SU(4) electrons at fillings 2/5, 3/5 and 5/2 of the lowest Landau level, in an inversion layer

Electrons with four degenerate flavours on the infinite plane are confined to the lowest Landau level, with ν particles per flux quantum. Lengths are in magnetic lengths ℓ, and energies in e²/ℓ. The Coulomb law is averaged over a frozen Fang–Howard profile of density ∝ z² exp(−z/0.3). The pair potential v(r) has the transform v̂(k) = (2π/k)(8 + 2.7k + 0.27k²)/(8(1 + 0.3k)³). We bound ε, the least interaction energy per particle less the uniform mean field, over all flavour states, in this projected model.

Bounds are rounded outwards: lower ones and their terms down, and upper ones (the trial states' energies) up. Gaps and percentages come from the printed numbers.

The guiding centres Rⱼ have a structure factor s = ⟨|Σⱼ exp(ik·Rⱼ)|²⟩/N ≥ 0, averaged over angles and without the mean density's peak. Write x = k² and [f] = ∫s f exp(−x/2) dx. A particle has on average aₘ = 2ν − 2(−1)ᵐ + [Lₘ] ≥ 0 partners of relative angular momentum m, with Laguerre's Lₘ(x). Swapping a pair's flavours gives −(−1)ᵐ, so the SU(4) generators' structure factor, also nonnegative, has moments [Lₘ]′ = 15/2 − (5/4)aₘ for even m and −15/2 + (3/4)aₘ for odd m. Pairs of holes can't be negative in number either, so aₘ ≥ 20 − 40/ν for odd m and 12 − 24/ν for even m. With U = v̂/(4π), ε = ε₀ + [U]/2, where ε₀ = −½∫U exp(−x/2) dx = −0.44692, rounded down. Since s ≥ 0, any W ≤ U has [W] ≤ [U], and any Y ≥ 0 has [Y] ≥ 0. A certificate is a W whose moment the constraints bound from below. Interval arithmetic proves each inequality for all x > 0.

ν = 2/5.
W = 0.1981L₀ + 0.0302L₁ = 0.2283 − 0.0302x ≤ U

x | 0.5 | 1 | 2 | 3.3 | 7 | 10 | 15
U | 0.4985 | 0.3121 | 0.1890 | 0.1287 | 0.0697 | 0.0514 | 0.0359
W | 0.2132 | 0.1981 | 0.1679 | 0.1286 | 0.0169 | −0.0737 | −0.2247

So [W] = 0.3358 − 0.4566ν + 0.1981a₀ + 0.0302a₁, and ε ≥ −0.44692 + 0.07658 = −0.37034.

ν = 3/5.
W = 0.1526L₀ + 0.0151L₁ = 0.1677 − 0.0151x ≤ U

x | 0.5 | 1 | 2 | 5 | 7 | 10 | 15
U | 0.4985 | 0.3121 | 0.1890 | 0.0922 | 0.0697 | 0.0514 | 0.0359
W | 0.1602 | 0.1526 | 0.1375 | 0.0922 | 0.0620 | 0.0167 | −0.0588

So [W] = 0.275 − 0.3354ν + 0.1526a₀ + 0.0151a₁, and ε ≥ −0.4470 + 0.0368 = −0.4102.

ν = 5/2. No short certificate was found that gains much.

Upper bounds come from Hartree–Fock states with full flavours and one partly filled. Uniform occupation f of a flavour gives its particles fε₀.

State | ν = 2/5 | ν = 3/5 | ν = 5/2
uniform occupation | −0.1787 | −0.268 | −0.4022
stripes | −0.3099 (period 4.2) | −0.355 (period 4.2) | −0.4244 (period 4.2)
triangular Wigner crystal | −0.3278 | −0.367 (of holes) | −0.4262
triangular crystal of 2-particle bubbles | −0.3107 | −0.356 (of holes) | −0.4251

Optimized lower bounds follow, first from the pair constraints up to a given m, and last with one group of them left out.

Constraints | ν = 2/5 | ν = 3/5 | ν = 5/2 | Time
s ≥ 0 alone | −0.4470 | −0.447 | −0.4470 | –
m ≤ 1 | −0.3704 | −0.411 | −0.4470 | 0.04 s
m ≤ 3 | −0.3672 | −0.411 | −0.4470 | 0.05 s
m ≤ 5 | −0.3672 | −0.410 | −0.4470 | 0.07 s
m ≤ 7 | −0.3672 | −0.410 | −0.4470 | 0.08 s
m ≤ 11 | −0.3671 | −0.410 | −0.4470 | 0.1 s
m ≤ 15 | −0.3671 | −0.410 | −0.4470 | 0.2 s
m ≤ 19 | −0.3671 | −0.410 | −0.4470 | 0.2 s
m ≤ 19 without aₘ ≥ 0 | −0.4470 | −0.447 | −0.4470 | –
m ≤ 19 without the flavour channel | −0.3671 | −0.410 | −0.4470 | –
m ≤ 19 without hole pairs | – | – | −0.4470 | –

With gaps relative to the best trial energy:
At ν = 2/5, −0.3671 ≤ ε ≤ −0.3278 (12%); at maximal polarization, the pair constraints of the one partly filled flavour give ε ≥ −0.3651.
At ν = 3/5, −0.410 ≤ ε ≤ −0.367 (12%); at maximal polarization, the pair constraints of the one partly filled flavour give ε ≥ −0.393.
At ν = 5/2, −0.4470 ≤ ε ≤ −0.4262 (4.9%); at maximal polarization, the pair constraints of the one partly filled flavour give ε ≥ −0.4353.

The first amplitudes at the relaxations' optima are uncertified, and 0 means under 0.0005. They're left out for ν = 5/2.

m | 0 | 1 | 2 | 3 | 4 | 5 | 6 | 7
pseudopotential Vₘ | 0.686 | 0.415 | 0.321 | 0.271 | 0.238 | 0.215 | 0.198 | 0.184
ν = 2/5: aₘ with pair constraints | 0 | 0 | 0 | 0.07 | 5.83 | 0 | 0 | 0
in the best trial state | 0 | 0.58 | 0 | 2.01 | 0 | 2.11 | 0 | 1.28
ν = 3/5: aₘ with pair constraints | 0 | 0 | 2.41 | 3.68 | 0 | 0 | 0 | 0
in the best trial state | 0 | 1.72 | 0 | 2.67 | 0 | 2.74 | 0 | 2.19